The spin of six strongly repelling electrons on a seven-site cluster with 12 bonds

The seven sites have one orbital each, and the 12 bonds are 1–2–3–4–5–6, 1–5, 1–7, 2–7, 3–7, 4–6, 4–7 and 5–7. The Hamiltonian is H = −t Σ hᵢⱼ + U Σ nᵢ↑nᵢ↓, where hᵢⱼ = Σσ (c†ᵢσ cⱼσ + h.c.) hops along a bond. Here t = 1, so energies are in units of t.

This finite Hubbard model holds six electrons, and E(S) is its lowest energy with total spin S. Which spin does the ground state have at large U, and from which U on can that be proved?

Each U that suffices for the proof is rounded up, as are bounds marked ≤. Ratios come from the printed numbers.

The one-electron levels are −3.62544, −1.33374, −0.61803, 0.58653, 1.53486, 1.61803 and 1.83779. The fully polarized state fills the lowest six, for an energy of −1.8378 at any U. There is one hole, and the product of the matrix elements −t is negative around the loop through sites 1, 2 and 7, so Nagaoka's sign condition fails. Let T be the hopping, P project on states with no doubly occupied site, and Q = 1 − P. At U = ∞ only PTP is left.

S | multiplets in P | in Q | lowest of T | lowest of PTP
0 | 35 | 455 | −11.1544 | −2.92432
1 | 63 | 525 | −9.9499 | −2.88019
2 | 35 | 105 | −7.0813 | −2.61269
3 | 7 | 0 | −1.8378 | −1.83779

The singlet wins at U = ∞, and since that state feels no repulsion, its energy E* ≈ −2.92432 is an upper bound at every U. For another spin, let γ be the height of PTP above E*, and κ the depth of T below E*, so that Q(H − E*)Q ≥ U − κ. With B = QTP, the Schur complement shows that this spin lies above E* once U > κ + ‖B(PTP − E*)⁻¹B†‖, and more crudely once U > κ + ‖B‖²/γ. For S = 1 the crude value is about 7.0256 + 22.36/0.04413. Keeping all of QHQ gives the exact U at which the spin passes E*. Each value is rounded up and verified (0.2 s in all), and covers every larger U. S = 3 has no states in Q, and stays above E*.

S | κ | γ | ‖B‖² | U that suffices: crude | with the resolvent | with all of QHQ
1 | 7.0256 | 0.04413 | 22.36 | 514 | 483 | 475
2 | 4.1570 | 0.31163 | 15.54 | 54.1 | 53 | 47.4

So the ground state is a singlet for every U ≥ 475. The crude test asks for 1.08 times that, and the resolvent for 1.02 times. The singlet's own energy is lower at finite U, and an upper bound found at one U holds for all smaller U. Using it in place of E* extends the proof a step at a time.

from U | E(0) ≤ | first other spin to reach it | proved down to U
475 | −2.9747 | 1 | 223
223 | −3.0315 | 1 | 140
140 | −3.0948 | 1 | 98.5
98.5 | −3.1662 | 1 | 73.8
73.8 | −3.2464 | 1 | 57.5
57.5 | −3.3365 | 1 | 46
46 | −3.4378 | 1 | 37.5
37.5 | −3.5515 | 1 | 30.9

Together these prove S = 0 for all U ≥ 30.9, where we stop. Uncertified values of E(S) − E*, for the spins that depend on U, are:

U | S = 0 | S = 1 | S = 2
10 | −2.159 | −1.835 | −0.988
20 | −1.149 | −0.969 | −0.396
50 | −0.473 | −0.376 | 0.016
100 | −0.238 | −0.167 | 0.162
200 | −0.120 | −0.061 | 0.236
500 | −0.048 | 0.002 | 0.281
1000 | −0.024 | 0.023 | 0.297

Other electron numbers N < 7 go the same way.

N | E* | other S | κ | γ | ‖B‖² | U with the resolvent | with all of QHQ
2 | −5.9574 (S = 0) | 1 | −0.9982 | 0.9982 | 0.00 | 0 | 0
3 | −6.4201 (S = 1/2) | 3/2 | −0.8429 | 0.8429 | 0.00 | 0 | 0
4 | −6.0223 (S = 1) | 0 | 3.8961 | 0.0679 | 23.02 | 272 | 265
4 | the same | 2 | −1.0316 | 1.0316 | 0.00 | 0 | 0
5 | −5.0738 (S = 1/2) | 3/2 | 3.5423 | 0.2878 | 17.17 | 61.6 | 55.9
5 | the same | 5/2 | −1.6180 | 1.6180 | 0.00 | 0 | 0